Ground-state bootstrap of a pair of quartic oscillators

On the whole of ℝ², with ħ = 1, H = ½(p_x² + p_y²) + V and
  V = (x⁴ + y⁴) + 3(x² − y²)².
Bound the ground energy E₀ on both sides.

Bounds, including derived ones, are rounded outwards (lower ones down, upper ones up). Widths and growth factors come from the printed numbers, and keep two significant digits.

Expanded, V = 4x⁴ − 6x²y² + 4y⁴. The ground state is invariant under y → −y, x → −x and (x, y) → (y, x). The partial derivatives of V are
  V_x = 16x³ − 12xy²
  V_y = −12x²y + 16y³
Stationarity, ⟨[H, O]⟩ = 0, gives
  O = xp_x: ⟨p_x²⟩ = 16⟨x⁴⟩ − 12⟨x²y²⟩
So E₀ = ⟨ε⟩, with ε = 12x⁴ − 18x²y² + 12y⁴.

Every state has ⟨O†O⟩ ≥ 0, and the ground state also has ⟨O†[H, O]⟩ ≥ 0, as O cannot lower its energy. For O = ∂_x + W, with a polynomial W, these are ⟨P⟩ ≥ 0 and ⟨N⟩ ≥ 0, where
  P = xV_x + W² − W_x, N = ½V_xx − 2WV_x + 0.5|∇W|², and likewise in the other variables.

From below:
  O = ∂_x + 1.3x: P₁ = 16x⁴ − 12x²y² + 1.69x² − 1.3
  O = ∂_y + 1.3y: P₂ = −12x²y² + 16y⁴ + 1.69y² − 1.3
  ε − 0.5P₁ − 0.5P₂ = 4x⁴ − 6x²y² + 4y⁴ − 0.845x² − 0.845y² + 1.3
This equals 0.9 + vᵀGv, where the positive pivots of G's Gaussian elimination show that it is a sum of squares:
  v = (y², x², 1), G = [4, −3, −0.4225; −3, 4, −0.4225; −0.4225, −0.4225, 0.4], pivots ≈ 4.0, 1.8, 0.043
Hence E₀ ≥ 0.9.

From above:
  O = ∂_x + 5.4x: N₃ = −172.8x⁴ + 129.6x²y² + 24x² − 6y² + 14.58
  O = ∂_y + 5.4y: N₄ = 129.6x²y² − 172.8y⁴ − 6x² + 24y² + 14.58
  −ε − 0.09N₃ − 0.09N₄ = 3.552x⁴ − 5.328x²y² + 3.552y⁴ − 1.62x² − 1.62y² − 2.6244
This equals −4.2 + vᵀGv:
  v = (y², x², 1), G = [3.552, −2.664, −0.81; −2.664, 3.552, −0.81; −0.81, −0.81, 1.5756], pivots ≈ 3.6, 1.6, 0.098
Hence E₀ ≤ 4.2.

From below:
  O = ∂_x + 1.58x + 1.72x³ − 1.4xy²: P₅ = 2.9584x⁶ − 4.816x⁴y² + 1.96x²y⁴ + 21.4352x⁴ − 16.424x²y² − 2.6636x² + 1.4y² − 1.58
  O = ∂_x + 1.52x + 1.76x³ − 1.28xy²: N₆ = −56.32x⁶ + 83.2x⁴y² − 30.72x²y⁴ − 34.7008x⁴ + 32.9984x²y² + 0.8192y⁴ + 32.0256x² − 7.9456y² + 1.1552
  O = ∂_y + 1.58y − 1.4x²y + 1.72y³: P₇ = 1.96x⁴y² − 4.816x²y⁴ + 2.9584y⁶ − 16.424x²y² + 21.4352y⁴ + 1.4x² − 2.6636y² − 1.58
  O = ∂_y + 1.52y − 1.28x²y + 1.76y³: N₈ = −30.72x⁴y² + 83.2x²y⁴ − 56.32y⁶ + 0.8192x⁴ + 32.9984x²y² − 34.7008y⁴ − 7.9456x² + 32.0256y² + 1.1552
  ε − 0.61P₅ − 0.0321N₆ − 0.61P₇ − 0.0321N₈ = 0.003248x⁶ + 0.057552x⁴y² + 0.057552x²y⁴ + 0.003248y⁶ + 0.01212736x⁴ − 0.08121728x²y² + 0.01212736y⁴ − 0.002172x² − 0.002172y² + 1.85343616
This equals 1.849 + Σ vᵀGv:
  v = (y², x², 1), G = [0.01492736, −0.00060864, −0.004936; −0.00060864, 0.01492736, −0.004936; −0.004936, −0.004936, 0.00443616], pivots ≈ 0.015, 0.015, 0.0010
  v = (xy², x³, x), G = [0.056152, 0.000776, −0.02; 0.000776, 0.003248, −0.0014; −0.02, −0.0014, 0.0077], pivots ≈ 0.056, 0.0032, 1.9×10⁻⁴
  v = (y³, x²y, y), G = [0.003248, 0.0007, −0.0014; 0.0007, 0.056, −0.02; −0.0014, −0.02, 0.0077], pivots ≈ 0.0032, 0.056, 1.5×10⁻⁴
Hence E₀ ≥ 1.849.

Give weight 1 to x and y and weight 2 to each momentum. Both conditions, for all O up to a total weight, and stationarity, for products of two such O, form a semidefinite program in the moments. Its least and greatest ⟨H⟩ bound E₀, and its duals are checked exactly. The width between the bounds is relative to the zero-point energy, E₀ − min V ≈ 1.88.

constraints | free moments | lower | upper | width | seconds
⟨V⟩ with position moments only | 3 | 0 | none | — | 0.02
weight 2, without ⟨O†[H, O]⟩ ≥ 0 | 3 | 0.94 | none | — | 0.02
weight 2 (8 operators) | 3 | 0.94 | 4.09 | 1.7 | 0.03
weight 3 (16 operators) | 6 | 1.866 | 2.04 | 0.093 | 0.05
weight 4 (30 operators) | 10 | 1.88074 | 1.8862 | 0.0029 | 0.07
weight 5 (50 operators) | 15 | 1.8810625 | 1.881081 | 9.8×10⁻⁶ | 0.1
weight 6 (80 operators) | 21 | 1.88106515 | 1.88106535 | 1.1×10⁻⁷ | 0.3

Trial states give E₀ ≤ 1.899 (Hartree product) and E₀ ≤ 1.88106519 (44 oscillator states a variable). The bootstrap's upper bound passes the first at weight 4.

With constraints left out at weight 4, each bound's distance from the opposite end of the best interval, [1.88106515, 1.88106519], grows by the factor in brackets:

restriction | lower | upper
momenta appear in no product | 1.853 (×86) | 4.09 (×430)
no product of two momenta | 1.8794 (×5.1) | 1.8865 (×1.1)
no O above weight 2 mixes variables | 1.861 (×62) | 1.99 (×21)
⟨O†O⟩ only without momenta | 1.23 (×2000) | 2.29 (×80)
⟨O†O⟩ only to weight 3 | 1.868 (×40) | 1.954 (×14)

The same constraints bound other means. The further columns are uncertified.

mean of | certified at weight 4 | a loose optimum at weight 2, without ⟨O†[H, O]⟩ ≥ 0 | Hartree product state
x² | [0.2088, 0.2110] | 0.3969 | 0.21
x²y² | [0.0504, 0.0515] | 0.16 | 0.042
x⁴ | [0.11632, 0.11707] | 0.1575 | 0.11
p_x² | [1.2538, 1.2575] | 0.63 | 1.27

The loose optimum has ⟨x⁴⟩/⟨x²⟩² = 1.00, as if |x| took a single value, while the true ratio is in [2.612, 2.686]. The covariance of x² and y² is in [0.0058, 0.0080], so they are correlated. The variance of x is at least 0.208, so the dipole sum rule makes its polarizability at least 4 × 0.208² ≥ 0.173.